The total spin of the ground state of a Heisenberg magnet on a graph of five sites and seven bonds

Site i has spin sᵢ and spin vector Sᵢ (ħ = 1). How large can the total spin of a ground state be, and how much does a larger spin cost?
  (a) H = 2S₁·S₂ + S₁·S₃ + S₁·S₄ + 2S₂·S₅ + 2S₃·S₄ + S₃·S₅ + S₄·S₅, with all spins 3/2
  (b) H = S₁·S₂ + 3S₁·S₃ + 3S₁·S₄ + S₂·S₅ + S₃·S₄ + 3S₃·S₅ + 3S₄·S₅, with all spins 1
  (c) H = S₁·S₂ + S₁·S₃ + S₁·S₄ + S₂·S₅ + S₃·S₄ + 2S₃·S₅ + 2S₄·S₅, with spin 1 on sites 1, 3, 4 and 5; 1/2 on site 2

Bounds are rounded outwards (lower ones down, upper ones up). Percentages come from the rounded numbers as printed.

(a) First take the state with
  S₂ and S₁ + S₅ (spin 3) coupled to spin 3/2 up, with scalar product −6 and ⟨S₁ᶻ⟩ = ⟨S₅ᶻ⟩ = 6/5, ⟨S₂ᶻ⟩ = −9/10
  the singlet S₃·S₄ = −15/4
In a group of sites at its largest spin p, Sᵢ acts as sᵢ/p times the group's spin, and an inner bond gives sᵢsⱼ. The moments follow from a rule: if spins p and q are coupled to total spin S with Sᶻ = S, the first has the mean z component [S(S+1) + p(p+1) − q(q+1)]/(2S + 2). A bond between separate factors of the state gives ⟨Sᵢᶻ⟩⟨Sⱼᶻ⟩. This gives ⟨H⟩ = 2·(−3) + 2·(−3) + 2·(−15/4) = −39/2 = −19.5.

Over all pairs of a group with total spin S, Σ Sᵢ·Sⱼ = [S(S+1) − Σ sᵢ(sᵢ+1)]/2. Two groups of sites whose spins add up to p and q have, at total spin S, a scalar product of at least [S(S+1) − p(p+1) − q(q+1)]/2. When a block's field μ equals one of its allowed values of S, S(S+1)/2 − μS is least there. A multiplet of spin 5/2 or more has a member with Σᵢ Sᵢᶻ ≥ 5/2. On it, write H as the sum of the left sides in
  2[S₁·S₂ − (S₁ + S₂)ᶻ] ≥ 2[(2 − 2·(15/4))/2 − 1] = −15/2
  2[S₂·S₅ − (S₂ + S₅)ᶻ] ≥ −15/2
  (1/2)[S₁·S₃ + S₁·S₄ + S₃·S₄ − (3/2)(S₁ + S₃ + S₄)ᶻ] ≥ (1/2)[(15/4 − 3·(15/4))/2 − 9/4] = −3
  (1/2)[S₁·S₃ + S₁·S₄ + S₃·S₄ − (5/2)(S₁ + S₃ + S₄)ᶻ] ≥ (1/2)[(35/4 − 3·(15/4))/2 − 25/4] = −15/4
  (1/2)[S₃·S₄ + S₃·S₅ + S₄·S₅ − (3/2)(S₃ + S₄ + S₅)ᶻ] ≥ −3
  (1/2)[S₃·S₄ + S₃·S₅ + S₄·S₅ − (5/2)(S₃ + S₄ + S₅)ᶻ] ≥ −15/4
  4Σᵢ Sᵢᶻ ≥ 10
The shared terms add up: −2 − (1/2)·(3/2) − (1/2)·(5/2) + 4 = 0 for S₁ᶻ, S₅ᶻ; −2 − 2 + 4 = 0 for S₂ᶻ; 1/2 + 1/2 = 1 for S₁·S₃, S₁·S₄, S₃·S₅, S₄·S₅; 1/2 + 1/2 + 1/2 + 1/2 = 2 for S₃·S₄; −(1/2)·(3/2) − (1/2)·(5/2) − (1/2)·(3/2) − (1/2)·(5/2) + 4 = 0 for S₃ᶻ, S₄ᶻ. So its energy is at least −37/2 = −18.5.

Every ground state therefore has spin at most 3/2, and reaching spin 5/2 costs at least −37/2 + 39/2 = 1. Numerically (uncertified) the two energies are −21.500 and −16.048, so that is 18% of the true cost.

(b) First take the state with
  S₂ + S₃ + S₄ (spin 3) and S₁ + S₅ (spin 2) coupled to spin 1 up, with scalar product −8 and ⟨S₁ᶻ⟩ = ⟨S₅ᶻ⟩ = −1/2, ⟨S₂ᶻ⟩ = ⟨S₃ᶻ⟩ = ⟨S₄ᶻ⟩ = 2/3
This gives ⟨H⟩ = −4/3 + 3·(−4/3) + 3·(−4/3) − 4/3 + 1 + 3·(−4/3) + 3·(−4/3) = −53/3 ≤ −17.6666.

A multiplet of spin 2 or more has a member with Σᵢ Sᵢᶻ ≥ 2. On it, write H as the sum of the left sides in
  (7/4)(−S₂ᶻ) ≥ −7/4
  (1/4)[S₁·S₂ − 2(S₁ + S₂)ᶻ] ≥ (1/4)[(6 − 2·2)/2 − 4] = −3/4
  (1/4)[S₂·S₅ − 2(S₂ + S₅)ᶻ] ≥ −3/4
  (7/4)[(S₁ + S₅)·(S₃ + S₄) − (S₁ + S₃ + S₄ + S₅)ᶻ] ≥ (7/4)[(2 − 2·6)/2 − 1] = −21/2
  (3/4)[(S₁ + S₅)·(S₂ + S₃ + S₄) − 2(S₁ + S₂ + S₃ + S₄ + S₅)ᶻ] ≥ (3/4)[(6 − 6 − 12)/2 − 4] = −15/2
  (1/2)[S₁·S₃ + S₁·S₄ + S₃·S₄ − (S₁ + S₃ + S₄)ᶻ] ≥ (1/2)[(2 − 3·2)/2 − 1] = −3/2
  (1/2)[S₃·S₄ + S₃·S₅ + S₄·S₅ − (S₃ + S₄ + S₅)ᶻ] ≥ −3/2
  (17/4)Σᵢ Sᵢᶻ ≥ 17/2
Here −7/4 − (1/4)·2 − (1/4)·2 − (3/4)·2 + 17/4 = 0 for S₂ᶻ; 1/4 + 3/4 = 1 for S₁·S₂, S₂·S₅; −(1/4)·2 − 7/4 − (3/4)·2 − 1/2 + 17/4 = 0 for S₁ᶻ, S₅ᶻ; 7/4 + 3/4 + 1/2 = 3 for S₁·S₃, S₁·S₄, S₃·S₅, S₄·S₅; −7/4 − (3/4)·2 − 1/2 − 1/2 + 17/4 = 0 for S₃ᶻ, S₄ᶻ; 1/2 + 1/2 = 1 for S₃·S₄. So its energy is at least −63/4 = −15.75.

Every ground state therefore has spin at most 1, and reaching spin 2 costs at least −63/4 + 53/3 = 23/12 ≥ 1.9166. Numerically the two energies are −18.158 and −14.077, so that is 47% of the true cost.

(c) First take the state with
  S₂ + S₃ + S₄ (spin 5/2) and S₁ + S₅ (spin 2) coupled to spin 1/2 up, with scalar product −7 and ⟨S₁ᶻ⟩ = ⟨S₅ᶻ⟩ = −1/3, ⟨S₂ᶻ⟩ = 7/30, ⟨S₃ᶻ⟩ = ⟨S₄ᶻ⟩ = 7/15
This gives ⟨H⟩ = −7/10 − 7/5 − 7/5 − 7/10 + 1 + 2·(−7/5) + 2·(−7/5) = −44/5 = −8.8.

If the spins of two groups of sites add up to p ≥ q, the scalar product of their spin vectors is at least −q(p + 1). A multiplet of spin 3/2 or more has a member with Σᵢ Sᵢᶻ ≥ 3/2. On it, write H as the sum of the left sides in
  (1/3)(−S₂ᶻ) ≥ −1/6
  (8/15)[S₁·S₂ − (3/2)(S₁ + S₂)ᶻ] ≥ (8/15)[(15/4 − 2 − 3/4)/2 − 9/4] = −14/15
  (2/15)[S₂·S₅ − (3/2)(S₂ + S₅)ᶻ] ≥ (2/15)[(15/4 − 3/4 − 2)/2 − 9/4] = −7/30
  (2/5)S₅·(S₂ + S₃ + S₄) ≥ −(2/5)·1·(7/2) = −7/5
  (1/3)[(S₁ + S₅)·(S₃ + S₄) − (S₁ + S₃ + S₄ + S₅)ᶻ] ≥ (1/3)[(2 − 2·6)/2 − 1] = −2
  (7/15)[(S₁ + S₅)·(S₂ + S₃ + S₄) − (3/2)(S₁ + S₂ + S₃ + S₄ + S₅)ᶻ] ≥ (7/15)[(15/4 − 6 − 35/4)/2 − 9/4] = −217/60
  (1/5)[S₁·S₃ + S₁·S₄ + S₃·S₄ − (S₁ + S₃ + S₄)ᶻ] ≥ (1/5)[(2 − 3·2)/2 − 1] = −3/5
  (4/5)[S₃·S₄ + S₃·S₅ + S₄·S₅ − (S₃ + S₄ + S₅)ᶻ] ≥ (4/5)[(2 − 3·2)/2 − 1] = −12/5
  (61/30)Σᵢ Sᵢᶻ ≥ 61/20
Here −1/3 − (8/15)·(3/2) − (2/15)·(3/2) − (7/15)·(3/2) + 61/30 = 0 for S₂ᶻ; 8/15 + 7/15 = 1 for S₁·S₂; −(8/15)·(3/2) − 1/3 − (7/15)·(3/2) − 1/5 + 61/30 = 0 for S₁ᶻ; 2/15 + 2/5 + 7/15 = 1 for S₂·S₅; −(2/15)·(3/2) − 1/3 − (7/15)·(3/2) − 4/5 + 61/30 = 0 for S₅ᶻ; 2/5 + 1/3 + 7/15 + 4/5 = 2 for S₃·S₅, S₄·S₅; 1/3 + 7/15 + 1/5 = 1 for S₁·S₃, S₁·S₄; −1/3 − (7/15)·(3/2) − 1/5 − 4/5 + 61/30 = 0 for S₃ᶻ, S₄ᶻ; 1/5 + 4/5 = 1 for S₃·S₄. So its energy is at least −83/10 = −8.3.

Every ground state therefore has spin 1/2, and reaching spin 3/2 costs at least −83/10 + 44/5 = 1/2 = 0.5. Numerically the two energies are −8.864 and −7.054, so that is 28% of the true cost.